The three lowest ¹Pᵉ levels of Li⁺, with the nucleus screened at κ = 0.02

Two electrons move in continuous space around a fixed nucleus of charge 3. In atomic units,
H = p₁²/2 + p₂²/2 − 3exp(−0.02r₁)/r₁ − 3exp(−0.02r₂)/r₂ + 1/r₁₂.
The ¹Pᵉ sector has L = 1, even parity and symmetry in the positions of 1 and 2. It has no s orbitals, so its continuum starts at E∞, the screened 2p energy of Li²⁺. Enclose its lowest levels E₁ ≤ E₂ ≤ E₃, relative to the binding energies Bₖ = E∞ − Eₖ, taking the bound on E₄ from a homotopy.

Bounds and the final ranges are rounded outwards (lower ends down, upper ends up), but Ritz values along the path to the nearest. Gaps, shortfalls and margins come from the printed numbers, unless stated otherwise.

The start. Dropping 1/r₁₂ leaves H(0), two electrons in −3exp(−0.02r)/r. Counting nodes in interval arithmetic gives −1.0659870727 ≤ E∞ ≤ −1.0659870725. Every other orbital with l ≥ 1 lies above −0.45, and twice that exceeds E∞, so below E∞ one electron stays in 2p. Screening raises a level by between 0 and 0.06:
orbital | Coulomb | screened ≥ | Coulomb + 0.06
3p | −0.500000 | −0.442426 | −0.440000
4p | −0.281250 | −0.225610 | −0.221250
5p | −0.180000 | −0.126726 | −0.120000
6p | −0.125000 | −0.074455 | −0.065000
7p | −0.091837 | −0.044315 | −0.031837
8p | −0.070313 | −0.026047 | −0.010313
9p | −0.055556 | −0.014719 | 0.004444
10p | −0.045000 | −0.007709 | 0.015000
11p | −0.037190 | −0.003512 | 0.022810
Adding E∞, the lowest ¹Pᵉ levels of H(0) are at least −1.50842 (2p3p), −1.29160 (2p4p), −1.19272 (2p5p), −1.14045 (2p6p), −1.11031 (2p7p), −1.09204 (2p8p), −1.08071 (2p9p), −1.07370 (2p10p) and −1.06950 (2p11p).

The homotopy. H(t) = H(0) + t/r₁₂ increases with t, so a lower bound on a level holds for all later t. Each step picks a t at which level j is still under the known bound ρ on level j + 1, and bounds level j by Temple's inequality, Eⱼ ≥ ⟨H⟩ − σ²/(ρ − ⟨H⟩), for a function of 105 terms with variance σ². It starts from H(0)'s level 9, and rounds each bound down:
t | known | ⟨H(t)⟩ | σ² | new
0.195 | E₉ ≥ −1.0695 | −1.069596 | 5.37e-9 | E₈ ≥ −1.06966
0.405 | E₈ ≥ −1.06966 | −1.069863 | 2.27e-8 | E₇ ≥ −1.06998
0.635 | E₇ ≥ −1.06998 | −1.070279 | 5.20e-8 | E₆ ≥ −1.07046
0.89 | E₆ ≥ −1.07046 | −1.070785 | 8.88e-8 | E₅ ≥ −1.07106
1 | E₅ ≥ −1.07106 | −1.079521 | 1.55e-7 | E₄ ≥ −1.07954
So the index falls from 9 to 4, and that level's Ritz value at t = 1 is −1.07952.

The lowest Ritz values along the path, in the homotopy's space of 105 terms:
t | E₁ | E₂ | E₃ | E₄ | E₅
0 | −1.50841 | −1.29160 | −1.19271 | −1.14044 | −1.11030
0.25 | −1.44889 | −1.25451 | −1.16808 | −1.12317 | −1.09775
0.5 | −1.39183 | −1.21957 | −1.14511 | −1.10722 | −1.08629
0.75 | −1.33729 | −1.18684 | −1.12385 | −1.09264 | −1.07600
1 | −1.28537 | −1.15639 | −1.10438 | −1.07952 | −1.06699

Temple and Lehmann. Take the bound on E₄ as ρ = −1.07954. No level lies between E₃ and ρ, so (H − E₃)(H + 1.07954) ≥ 0. Any ψ with ⟨H⟩ < −1.07954 and variance σ² then gives E₃ ≥ ⟨H⟩ − σ²/(−1.07954 − ⟨H⟩). Temple's bound uses the third Rayleigh–Ritz function, and Lehmann's the function that maximizes the right-hand side, among
ψ = AP(Ω) exp(−1.5r₁ − 0.31r₂) + AP(Ω − 2) exp(−2.2r₁ − 2.2r₂) + (1 ↔ 2),
where wⱼ = xⱼ + iyⱼ, A = w₁z₂ − z₁w₂, and each P(n) is any polynomial of degree n in r₁, r₂, r₁₂ (absent for n < 0). The table gives the Ritz upper bound, that function's variance, the two lower bounds, and the gap from Lehmann to Ritz.
Ω | terms | Ritz | σ² | Temple | Lehmann | gap/B₃ | seconds
1 | 4 | −0.400 | 0.157 | – | – | – | 0.06
2 | 10 | −1.101 | 0.00240 | −1.22 | −1.136 | 0.91 | 0.09
3 | 21 | −1.1026 | 0.00324 | −1.25 | −1.1058 | 0.083 | 0.3
4 | 38 | −1.10381 | 0.00136 | −1.160 | −1.10444 | 0.016 | 0.5
5 | 63 | −1.10428 | 3.18e-4 | −1.118 | −1.10443 | 0.0039 | 1
6 | 97 | −1.104369 | 4.81e-5 | −1.1064 | −1.104414 | 0.0012 | 2
7 | 142 | −1.104380 | 5.52e-6 | −1.10461 | −1.104395 | 3.9e-4 | 3
8 | 199 | −1.1043810 | 5.44e-7 | −1.104403 | −1.1043833 | 6.0e-5 | 7
Up to Ω = 1 the Ritz value exceeds −1.07954, so no lower bound is given. At Ω = 3, by the unrounded values, Lehmann gives up about 0.0058 in ⟨H⟩ to cut σ² from 0.00324 to 1.53e-4. Interval arithmetic certifies −1.1043833 ≤ E₃ ≤ −1.1043810, and the upper bound gives the scale B₃ ≈ 0.03839.

A certificate of 10 terms:
ψ = (1 − 0.953r₂ + 0.346r₂² + 0.00366r₁r₁₂ − 0.0448r₂³ + 0.00172r₁r₂² − 0.00235r₁r₂r₁₂ + 0.00173r₂⁴ − 0.000155r₁r₂³ + 0.00018r₁r₂²r₁₂) A exp(−1.5r₁ − 0.31r₂) + (1 ↔ 2)
has ⟨H⟩ ≈ −1.088281 and σ² ≈ 1.432e-4. Subtracting 1.432e-4/0.008741 gives E₃ ≥ −1.10467, which is 0.0075 B₃ short of the upper bound. Refitting without each term in turn, with unrounded coefficients, multiplies the shortfall by 1.6, 1.7, 2.5, 1.1, 4.3, 1.2, 1.2, 8.0, 1.2, 1.3.

What mattered for E₃. With the space at Ω = 6 restricted in one way at a time, the unrounded bounds lie this far from the unrounded Ritz value at Ω = 8, in units of B₃:
restriction | terms | Ritz above | Lehmann below
full space | 97 | 2.9e-4 | 8.5e-4
without exp(−2.2r₁ − 2.2r₂) | 84 | 0.0020 | 0.0014
no r₁₂ in P | 34 | 0.0039 | 0.0078
even powers of r₁₂ in P | 58 | 0.0011 | 0.0011
P linear in r₁₂ | 59 | 3.1e-4 | 9.0e-4
P quadratic in r₁₂ | 76 | 2.9e-4 | 8.6e-4

Level 2. The lower bound on E₃, rounded down, now serves as ρ = −1.1044, with
ψ = AP(Ω) exp(−1.5r₁ − 0.65r₂) + AP(Ω − 2) exp(−2.2r₁ − 2.2r₂) + (1 ↔ 2).
Ω | terms | Ritz | σ² | Temple | Lehmann | gap/B₂ | seconds
1 | 4 | −1.056 | 0.0849 | – | – | – | 0.06
2 | 10 | −1.152 | 0.00228 | −1.200 | −1.168 | 0.18 | 0.1
3 | 21 | −1.15615 | 2.40e-4 | −1.1608 | −1.15661 | 0.0051 | 0.3
4 | 38 | −1.156379 | 2.26e-5 | −1.15682 | −1.156406 | 3.0e-4 | 0.4
5 | 63 | −1.1563908 | 5.52e-7 | −1.156402 | −1.1563924 | 1.8e-5 | 0.8
6 | 97 | −1.15639115 | 7.38e-8 | −1.1563926 | −1.15639142 | 3.0e-6 | 2
Up to Ω = 1 the Ritz value exceeds −1.1044, so no lower bound is given. At Ω = 2, by the unrounded values, Lehmann gives up about 0.0016 in ⟨H⟩ to cut σ² from 0.00228 to 7.59e-4. So −1.15639142 ≤ E₂ ≤ −1.15639115, and the upper bound gives the scale B₂ ≈ 0.09040.

A certificate of 9 terms:
ψ = (1 − 0.85r₂ − 0.086r₁₂ + 0.083r₂² + 0.01r₁r₂ − 0.015r₁r₁₂ + 0.0024r₂²r₁₂ + 0.00066r₁r₂r₁₂ + 0.00089r₂⁴) A exp(−1.5r₁ − 0.65r₂) + (1 ↔ 2)
has ⟨H⟩ ≈ −1.15619 and σ² ≈ 6.46e-5. Subtracting 6.46e-5/0.05179 gives E₂ ≥ −1.1575, which is 0.012 B₂ short of the upper bound. Refitted without each term in turn, the shortfall grows by factors of 3.4, 4.9, 6.7, 2.4, 1.3, 1.3, 4.3, 1.1, 7.5.

Uncertified moments of three trial functions for E₂, where a cusp is the mean logarithmic slope of ψ/A at contact:
function | Ritz, Ω = 2 | Lehmann, Ω = 2 | Ritz, Ω = 6
⟨r₁⟩ = ⟨r₂⟩ | 5.248 | 5.061 | 5.913
⟨r₁₂⟩ | 9.066 | 8.702 | 10.35
⟨1/r₁₂⟩ | 0.1348 | 0.1442 | 0.1171
cusp in r₁ (Kato's value: −1.5) | −1.531 | −1.506 | −1.500

Level 1. The lower bound on E₂, rounded down, now serves as ρ = −1.157, with
ψ = AP(Ω) exp(−1.5r₁ − 0.87r₂) + AP(Ω − 2) exp(−2.2r₁ − 2.2r₂) + (1 ↔ 2).
Ω | terms | Ritz | σ² | Temple | Lehmann | gap/B₁ | seconds
0 | 1 | −1.21 | 0.0731 | −2.6 | −2.6 | 6.3 | 0.02
1 | 4 | −1.2835 | 0.00189 | −1.299 | −1.2896 | 0.028 | 0.04
2 | 10 | −1.28533 | 5.80e-5 | −1.28579 | −1.28545 | 5.5e-4 | 0.06
3 | 21 | −1.2853729 | 3.82e-6 | −1.285403 | −1.2853792 | 2.9e-5 | 0.2
4 | 38 | −1.28537404 | 1.33e-7 | −1.2853751 | −1.28537474 | 3.2e-6 | 0.4
6 | 97 | −1.285374060 | 6.11e-9 | −1.285374108 | −1.285374090 | 1.4e-7 | 2
So −1.285374090 ≤ E₁ ≤ −1.285374060, and the upper bound gives the scale B₁ ≈ 0.2194.

A certificate of 8 terms:
ψ = (1 + 0.64r₁ + 0.19r₂² − 0.19r₁r₂ + 0.085r₂r₁₂ + 0.035r₁r₁₂ − 0.025r₁₂² + 0.01r₁r₂r₁₂) A exp(−1.5r₁ − 0.87r₂) + (1 ↔ 2)
has ⟨H⟩ ≈ −1.285328 and σ² ≈ 2.82e-5. Subtracting 2.82e-5/0.128328 gives E₁ ≥ −1.28555, which is 8.0e-4 B₁ short of the upper bound. Refitted without each term in turn, the shortfall grows by factors of 13, 7.1, 130, 9.3, 8.5, 1.4, 3.0, 2.2.

Where the slack in E₁ is. By quadrature, each range of the larger distance holds these shares of the Ritz function's probability and variance:
max(r₁, r₂) | probability at Ω = 4 | σ² at Ω = 2 | σ² at Ω = 4
below 0.7 | < 0.1% | 1.8% | 0.6%
0.7 to 2 | 0.4% | 44.2% | 25.6%
2 to 6 | 70.1% | 36.5% | 60.5%
6 to 10 | 28.3% | 13.1% | 11.0%
above 10 | 1.2% | 4.4% | 2.3%

What the starting level buys:
start at t = 0 | steps in t | E₄ ≥ | margin over E₃'s upper bound, in B₃
E₄ ≥ −1.14045 | none | −1.14045 | too low
E₅ ≥ −1.11031 | 0.445 | −1.11103 | too low
E₆ ≥ −1.09204 | 0.365, 0.745 | −1.09338 | 0.29
E₇ ≥ −1.08071 | 0.3, 0.615, 0.95 | −1.08253 | 0.57
E₈ ≥ −1.0737 | 0.245, 0.505, 0.785, 1 | −1.07956 | 0.65
E₉ ≥ −1.0695 | 0.195, 0.405, 0.635, 0.89, 1 | −1.07954 | 0.65

What follows. One unit of energy is about 27.211 eV, and the approximate values come from the lower ends. The last 2 columns show how far each lower bound falls short of the best upper one, divided by that level's scale.
k | Bₖ | ≈ Bₖ in eV | H(0) | Lehmann
1 | 0.219386987 to 0.219387018 | 5.97 | 1.0 | 1.4e-7
2 | 0.09040407 to 0.09040435 | 2.46 | 1.5 | 3.0e-6
3 | 0.0383939 to 0.0383963 | 1.04 | 2.3 | 6.0e-5
The fourth ¹Pᵉ level is bound by at most 0.014.